The monomer–dimer gas on the square–hexagon–dodecagon lattice with two types of bond

The infinite square–hexagon–dodecagon lattice has sites A to L in each cell (r₁,r₂). With a bare letter meaning cell 0, the bonds of type 1 are the translates of A–B, A–L(0,−1), B–K(1,−1), C–D, C–E, D–F, E–H, F–I, G–J(−1,0), G–K, H–I and J–L; those of type 2 are the translates of A–C, B–D, E–G, F–J, H–K and I–L. Dimers cover bonds, no two sharing a site, with activity 3z on type 1 and z on type 2, where z = 1. Bound the pressure p = lim (ln Z)/N per site.

Bounds are rounded outwards (lower ones down, upper ones up). Gaps and percentages come from the printed numbers.

By Heilmann–Lieb the matching polynomial's roots are real, with squares x ≤ 4×6 = 24, as a path continues along bonds of total weight at most 6. So p is the mean of g(x) = ½ ln(1 + x), whose derivatives alternate in sign. By Godsil, ⟨xᵏ⟩ counts closed walks of length 2k on the tree of self-avoiding paths, each outward step weighted by its activity over z.

From any site, the paths of 1, 2, … steps weigh 7, 30, 132, 558, 2376, and the closed walks of 2, 4, … steps 7, 7² + 2×3×4 + 6 = 79, 7³ + 2×7×30 + 2×3×4² + 6² + 132 = 1027, then 14317 and 208087.
With three rings of 4 bonds per cell, of total weight 27, the mean first departs from that on the tree of all non-reversing paths at k = 4: 14335 − 8×27/12 = 14317.

For k = 0, 1, …, the moments mₖ = ⟨xᵏ⟩ begin 1, 7, 79, 1027, 14317, 208087, 3107917, 47308975. The means of (24 − x)xᵏ begin 17, 89, 869, 10331, 135521, 1886171.

A Gauss, Radau or Lobatto rule replaces the spectrum by a few weighted nodes with the same moments up to order K, fixing none, one or both ends of x's range as nodes. The others are the roots of a polynomial that is orthogonal under the weight which vanishes at those ends. The rule integrates a Hermite interpolant of g, whose remainder has one sign, so rules with a node at 0 give lower bounds and the others upper bounds.
K = 1: Lobatto gives (17/24) g(0) + (7/24) g(24), so p ≥ 0.469.
   Gauss gives g(7), so p ≤ 1.040.
K = 2: Radau gives (30/79) g(0) + (49/79) g(79/7), so p ≥ 0.777.
   Radau gives (289/319) g(89/17) + (30/319) g(24) ≈ 0.8291 + 0.1514, so p ≤ 0.981.
K = 3: Lobatto gives (571/1738) g(0) + 0.6403 g(869/89) + (79/2534) g(24) ≈ 0 + 0.7607 + 0.0502, so p ≥ 0.810.
   Gauss, from the roots of 5x² − 79x + 158, gives 0.5811 g((79 − √3081)/10) + 0.4189 g((79 + √3081)/10) ≈ 0.3512 + 0.5594, so p ≤ 0.911.
K = 4: Radau, from the roots of 158x² − 3181x + 12719, gives 0.2307 g(0) + 0.4662 g(5.502) + 0.3031 g(14.63) ≈ 0 + 0.436 + 0.417, so p ≥ 0.853.
   Radau, from the roots of 1142x² − 16381x + 27383, gives 0.5275 g(1.932) + 0.46243 g(12.412) + 0.01005 g(24) ≈ 0.2837 + 0.6003 + 0.0162, so p ≤ 0.901.
K = 5: Lobatto, from the roots of 27383x² − 513955x + 1839698, gives 0.21128 g(0) + 0.44177 g(4.814) + 0.34381 g(13.95) + 0.0031406 g(24) ≈ 0 + 0.3888 + 0.4650 + 0.0051, so p ≥ 0.858.
   Gauss, from the roots of 163x³ − 3981x² + 24171x − 22099, gives 0.3909 g(1.107) + 0.3774 g(7.993) + 0.23172 g(15.324) ≈ 0.146 + 0.414 + 0.324, so p ≤ 0.884.
K = 6: Radau, from the roots of 22099x³ − 623559x² + 4964730x − 9744280, gives 0.15975 g(0) + 0.33511 g(2.927) + 0.31309 g(9.602) + 0.19205 g(15.69) ≈ 0 + 0.229 + 0.370 + 0.270, so p ≥ 0.869.
   Radau, from the roots of 518261x³ − 12051753x² + 68160990x − 55735832, gives 0.3675 g(0.9805) + 0.3707 g(7.349) + 0.26096 g(14.925) + 0.0008635 g(24) ≈ 0.1256 + 0.3933 + 0.3612 + 0.0014, so p ≤ 0.882.

Gaps are relative to the last row's midpoint, p ≈ 0.876, and some odd K are skipped.
K | p ≥ | p ≤ | gap/p
6 | 0.869 | 0.882 | 1.5%
7 | 0.8708 | 0.8780 | 0.82%
8 | 0.8740 | 0.8775 | 0.40%
10 | 0.8753 | 0.8765 | 0.14%
12 | 0.87569 | 0.87604 | 0.040%
13 | 0.87573 | 0.87594 | 0.024%
These rules and 13 exact moments took 0.2 s. The Mayer series begins 7/2 − 79/4 + 1027/6 − 14317/8 ≈ −1635, with growing terms. Over a range of z, K = 8 gives:
z | p ≥ | p ≤
1/4 | 0.436872 | 0.436935
1/2 | 0.63695 | 0.63758
1 | 0.8740 | 0.8775
2 | 1.139 | 1.151
4 | 1.423 | 1.452
10 | 1.816 | 1.877

The covered share of the sites is ρ = ⟨zx/(1 + zx)⟩. Its derivatives in x alternate too, and the rules without the top node are Padé approximants. These are the first few.
ρ ≤ 7z/(1 + 7z) = 0.8750
ρ ≥ 49z/(7 + 79z) ≥ 0.5697
ρ ≤ (35z + 158z²)/(5 + 79z + 158z²) ≤ 0.7976
ρ ≥ (1106z + 9785z²)/(158 + 3181z + 12719z²) ≥ 0.6782
ρ ≤ (1141z + 14990z² + 22099z³)/(163 + 3981z + 24171z² + 22099z³) ≤ 0.7584
K = 13 gives 0.7364 ≤ ρ ≤ 0.7378. The Bethe approximation, which ignores rings, gives p ≈ 0.8732, and that lies 0.29% of p below the lower bound.